Two-dimensional H₂⁺ at a bond length of 1.5, odd in x and z: a lower bound from the local energy, built term by term

An electron moves in the xz plane around two fixed nuclei on the z axis: A, of charge 1, at z = −0.75, and B, of charge 1, at z = 0.75. Its distances are a from A and b from B. E is the lowest level that is odd in x and z. In atomic units, without the constant Coulomb energy between A and B,
  H = −∇²/2 + V, with V = −1/a − 1/b.
A large variational calculation gives E ≈ −0.336467 (computed), and the continuum for this symmetry starts at 0. The task is to prove a lower bound without a basis set.

The configurations are |a − b| ≤ 1.5 ≤ a + b. Let c = (a² + b² − 2.25)/(2ab), the cosine of the angle between the directions to A and B. Also z = (a² − b²)/3. The lowest state is unique and has no nodes beyond those that its symmetry forces, so it is χ times a function of a and b that is symmetric in a and b, where χ = xz. As ∇²χ = 0, ∇²(χf) = χΔf, where Δf = ∇²f + 2∇χ·∇f/χ. Then
  |∇a|² = 1, |∇b|² = 1, ∇a·∇b = c, Δa = 3/(2az) + 5/a, Δb = 5/b − 3/(2bz).

The local energy of φ = χ exp(−S) is
  W = Hφ/φ = V + ΔS/2 − |∇S|²/2.
For any state ψ of this form, integration by parts gives ⟨ψ|H − W|ψ⟩ = ∫|∇ψ − ψ∇φ/φ|²/2 ≥ 0, so E ≥ inf W (Barta's inequality). Here S must be finite inside the region. It may have cusps, but no kink across a line, which would add a delta function to W. W is concave in the coefficients of S, so optimizing them is a convex problem with one constraint for each configuration, and only a few constraints are active. Adding a multiple of f to S changes W at the rate Δf/2 − ∇S·∇f. It can raise the best bound by at most its coefficient times the sum of these rates, weighted by the active constraints' Lagrange multipliers. Limits are for ε → 0⁺. Where W diverges, the constraint is that its leading coefficient is not negative, and the rates are those of that coefficient. The rates use the printed coefficients. Multipliers and optimized values are only computed. The multipliers add up to 1, apart from those where W diverges, and negligible ones are left out. “Proved” means that W ≥ the bound, with its denominators cleared, was verified rigorously for all configurations by Bernstein subdivision. Proved bounds are rounded down, and the gaps and their percentages come from the bounds and E as printed.

Start with S = α(a + b), for which
  W = 3α/(4az) − 3α/(4bz) + (5α − 2)/(2a) + (5α − 2)/(2b) − α² − α²c.
With α = 0.67, E ≥ −0.9 is proved, which leaves a gap of 0.56 to the computed E.
At the optimum, the active constraints are:
  (1) a = 1/ε + 1.5, b = 1/ε (far away, on the axis, on the side of B): W → −2α², multiplier 1
  (2) a = 1.5 + ε, b = ε (at B): εW → 3α/2 − 1, multiplier 1.8

Each new term comes from a scan of simple ones, with constants sized from the variational wave function. Every candidate in turn is added, with all the coefficients roughly optimized, and one is picked by how much of the gap it closes, with a penalty for a long Δf. The other candidates shown are sampled afterwards, favouring those that gain, but leaving out any that beat it or nearly tie. Pairs of the candidates shown are tried too, though some may be skipped. A pair is kept only if it looks clearly better than those tried that include the term picked and have no tiny coefficient. The search also tries dropping a term that it added earlier, or changing any constant in it. These tries are reported only when they are adopted.

Round 1. About 40 candidates are tried for a term βf, including these:
  f = ln(20 + a + b), Δf = 3/(2az(20 + a + b)) − 3/(2bz(20 + a + b)) + 5/(a(20 + a + b)) + 5/(b(20 + a + b)) − 2(1 + c)/(20 + a + b)².
  f = ab/(20 + a + b).
  f = ln(2 + a + b), Δf = 3/(2az(2 + a + b)) − 3/(2bz(2 + a + b)) + 5/(a(2 + a + b)) + 5/(b(2 + a + b)) − 2(1 + c)/(2 + a + b)².
  f = a/(10 + a) + b/(10 + b), Δf = 3/(2az(10 + a)) + 5/(a(10 + a)) − 3/(2z(10 + a)²) − 7/(10 + a)² + 2a/(10 + a)³ − 3/(2bz(10 + b)) + 5/(b(10 + b)) + 3/(2z(10 + b)²) − 7/(10 + b)² + 2b/(10 + b)³.
With all the coefficients optimized again:
  f | rates at (1), (2) | weighted sum | best β | bound
  ln(20 + a + b) | 0, 0.070 | 0.13 | 22 | −0.41
  ab/(20 + a + b) | −0.67, 0.10 | −0.49 | −2.7 | −0.46
  ln(2 + a + b) | 0, 0.43 | 0.77 | 1.2 | −0.38
  a/(10 + a) + b/(10 + b) | 0, 0.15 | 0.27 | 5.4 | −0.39
Keep ln(2 + a + b), so that S = α(a + b) + β ln(2 + a + b).
With β = 1.2 and α = 0.33, E ≥ −0.378 is proved, which leaves a gap of 0.042.
At the optimum, the active constraints are:
  (1) a = 3.8, b = 2.3 (on the axis, on the side of B): multiplier 1
  (2) a = 1.5 + ε, b = ε (at B): εW → 3α/2 + 3β/7 − 1, multiplier 0.12
Constraint (1) lies on a = 1.5 + b, where
  W = (5α − 2)/(2b) + (5α − 2)/(3 + 2b) + 6α/((3 + 2b)(3 + 4b)) + 6β/((3 + 2b)(3 + 4b)(3.5 + 2b)) + 5β/((3 + 2b)(3.5 + 2b)) − 3α/(b(3 + 4b)) − 3β/(b(3 + 4b)(3.5 + 2b)) + 5β/(2b(3.5 + 2b)) − 2β/(3.5 + 2b)² − (2α + 2β/(3.5 + 2b))²/2.

Round 2. About 35 candidates are tried for a term γf, including these:
  f = (a − b)², Δf = 3a/(bz) − 3b/(az) + 24 − 10a/b − 10b/a − 4c.
  f = a² + b², Δf = 24. It makes ε²W → −8γ² at a = 1/ε + 1.5, b = 1/ε, so γ = 0.
  f = ln(50 + ab), Δf = −(75 + ab)(9 − 8a² − 8b²)/(2ab(50 + ab)²).
  f = (a − b)²/(3 + (a − b)²), Δf = 3(81 − 81a² + 162ab − 81b² − 8a⁴ + 32a³b − 48a²b² + 32ab³ − 8b⁴)/(2ab(3 + a² − 2ab + b²)³).
With all the coefficients optimized again:
  f | rates at (1), (2) | weighted sum | best γ | bound
  (a − b)² | −0.77, −4.5 | −1.3 | −0.015 | −0.358
  ln(50 + ab) | 0.0040, 0.045 | 0.0094 | 3.4 | −0.345
  (a − b)²/(3 + (a − b)²) | −0.084, −0.49 | −0.14 | −0.069 | −0.367
Keep ln(50 + ab), so that S = α(a + b) + β ln(2 + a + b) + γ ln(50 + ab).
With γ = 3.4, β = 1.93 and α = 0.029, E ≥ −0.3451 is proved, which leaves a gap of 0.0086.
At the optimum, the active constraints are:
  (1) a = 4.6, b = 3.1 (on the axis, on the side of B): multiplier 0.51
  (2) a = 2.7, b = 2.7 (in the midplane): multiplier 0.46
  (3) a = 0.75, b = 0.75 (between A and B, in the midplane): W = 4α + 8β/7 − 8/3, multiplier 0.03

Round 3. Try other constants in the term ln(2 + a + b), written as ln(k + a + b):
  k = 0.3: −0.3451
  k = 1: −0.3417
  k = 5: −0.3629
  k = 10: −0.3782
Keep k = 1, so that S = α(a + b) + β ln(1 + a + b) + γ ln(50 + ab).
With γ = 2.9, β = 1.15 and α = 0.1233, E ≥ −0.3419 is proved, which leaves a gap of 0.0054.
At the optimum, the active constraints are:
  (1) a = 6.2, b = 4.7 (on the axis, on the side of B): multiplier 0.5194
  (2) a = 2.74, b = 1.39 (on the side of B): multiplier 0.48
  (3) a = 0.75, b = 0.75 (between A and B, in the midplane): W = 4α + 8β/5 − 8/3, multiplier 0.0006

Round 4. About 35 candidates are tried for a term δf, including these:
  f = a² + b². It makes ε²W → −8δ² at a = 1/ε + 1.5, b = 1/ε, so δ = 0.
  f = a²/(10 + a) + b²/(10 + b), Δf = 3/(z(10 + a)) + 12/(10 + a) − 3a/(2z(10 + a)²) − 9a/(10 + a)² + 2a²/(10 + a)³ − 3/(z(10 + b)) + 12/(10 + b) + 3b/(2z(10 + b)²) − 9b/(10 + b)² + 2b²/(10 + b)³.
  f = ln(a² + b²), Δf = (9 + 16a² + 16b²)/(a² + b²)².
  f = ln(100 + a² + b²), Δf = (2409 + 16a² + 16b²)/(100 + a² + b²)².
  f = a/(10 + a) + b/(10 + b).
  f = (a − b)².
With all the coefficients optimized again:
  f | rates at (1), (2), (3) | weighted sum | best δ | bound
  a²/(10 + a) + b²/(10 + b) | −0.38, 0.32, 1.0 | −0.043 | −0.029 | −0.3412
  ln(a² + b²) | −0.17, 0.12, 11 | −0.024 | no gain (meaning under about 1% of what is left to gain)
  ln(100 + a² + b²) | −0.048, 0.040, 0.12 | −0.0057 | −0.25 | −0.3410
  a/(10 + a) + b/(10 + b) | −0.037, 0.046, 0.30 | 0.0030 | 0.29 | −0.3412
  (a − b)² | −0.23, −1.1, 12 | −0.64 | −0.0028 | −0.3408
Keep (a − b)², so that S = α(a + b) + β ln(1 + a + b) + γ ln(50 + ab) + δ(a − b)².
With δ = −0.003, γ = 2.4, β = 1.07 and α = 0.1624, E ≥ −0.3411 is proved, which leaves a gap of 0.0046.
At the optimum, the active constraints are:
  (1) a = 2.88, b = 1.78 (on the side of B): multiplier 0.53
  (2) a = 5.7, b = 4.2 (on the axis, on the side of B): multiplier 0.45
  (3) a = 0.75, b = 0.75 (between A and B, in the midplane): W = 4α + 8β/5 + 12δ − 8/3, multiplier 0.02

Round 5. Try other constants in the term ln(1 + a + b), written as ln(k + a + b):
  k = 0.2: −0.3389
  k = 0.5: −0.3397
  k = 3: −0.3453
  k = 5: −0.3601
Keep k = 0.2, so that S = α(a + b) + β ln(0.2 + a + b) + γ ln(50 + ab) + δ(a − b)².
With δ = −0.008, γ = 1.3, β = 0.554 and α = 0.2802, E ≥ −0.339 is proved, which leaves a gap of 0.0025.
At the optimum, the active constraints are:
  (1) a = 2.86, b = 1.78 (on the side of B): multiplier 0.55
  (2) a = 5.9, b = 4.4 (on the axis, on the side of B): multiplier 0.44
  (3) a = 0.75, b = 0.75 (between A and B, in the midplane): W = 4α + 40β/17 + 12δ − 8/3, multiplier 0.01

Round 6. About 30 candidates are tried for a term ηf, including these:
  f = ln(1 + (a − b)²), Δf = 3(a − b)/(az(1 + (a − b)²)) + 3(a − b)/(bz(1 + (a − b)²)) + 10(a − b)/(a(1 + (a − b)²)) − 10(a − b)/(b(1 + (a − b)²)) + 4(1 − c)/(1 + (a − b)²) + 8(a − b)²(c − 1)/(1 + (a − b)²)².
  f = ln(30 + a² + b²), Δf = (729 + 16a² + 16b²)/(30 + a² + b²)².
  f = ln(20 + a²) + ln(20 + b²), Δf = 3/(z(20 + a²)) + 12/(20 + a²) − 4a²/(20 + a²)² − 3/(z(20 + b²)) + 12/(20 + b²) − 4b²/(20 + b²)².
  f = ab/(5 + ab), Δf = −5(15 + ab)(9 − 8a² − 8b²)/(4ab(5 + ab)³).
  f = ln(0.3 + (a − b)²), Δf = 3(a − b)/(az(0.3 + (a − b)²)) + 3(a − b)/(bz(0.3 + (a − b)²)) + 10(a − b)/(a(0.3 + (a − b)²)) − 10(a − b)/(b(0.3 + (a − b)²)) + 4(1 − c)/(0.3 + (a − b)²) + 8(a − b)²(c − 1)/(0.3 + (a − b)²)².
With all the coefficients optimized again:
  f | rates at (1), (2), (3) | weighted sum | best η | bound
  ln(1 + (a − b)²) | −0.12, −0.080, 12 | 0.019 | no gain
  ln(30 + a² + b²) | 0.0755, −0.0935, 0.386 | 0.0042 | 0.22 | −0.33837
  ln(20 + a²) + ln(20 + b²) | 0.13, −0.16, 0.57 | 0.0068 | 0.10 | −0.33845
  ab/(5 + ab) | 0.0023, −0.031, 0 | −0.012 | −0.071 | −0.33870
  ln(0.3 + (a − b)²) | −0.25, −0.10, 40 | 0.22 | no gain
Keep ln(30 + a² + b²), so that S = α(a + b) + β ln(0.2 + a + b) + γ ln(50 + ab) + δ(a − b)² + η ln(30 + a² + b²).
With η = 0.2, δ = −0.0107, γ = 1.3, β = 0.591 and α = 0.2485, E ≥ −0.33844 is proved, which leaves a gap of 0.0020.

In all, S = 0.2485(a + b) + 0.591 ln(0.2 + a + b) + 1.3 ln(50 + ab) − 0.0107(a − b)² + 0.2 ln(30 + a² + b²)
gives E ≥ −0.33844. The gap is 0.35% of the first one, and 0.59% of the binding energy. Optimized, all the terms give −0.33837, and leaving out one that was added earlier would give:
  without ln(0.2 + a + b): −0.523
  without ln(50 + ab): −0.3463
  without (a − b)²: −0.3446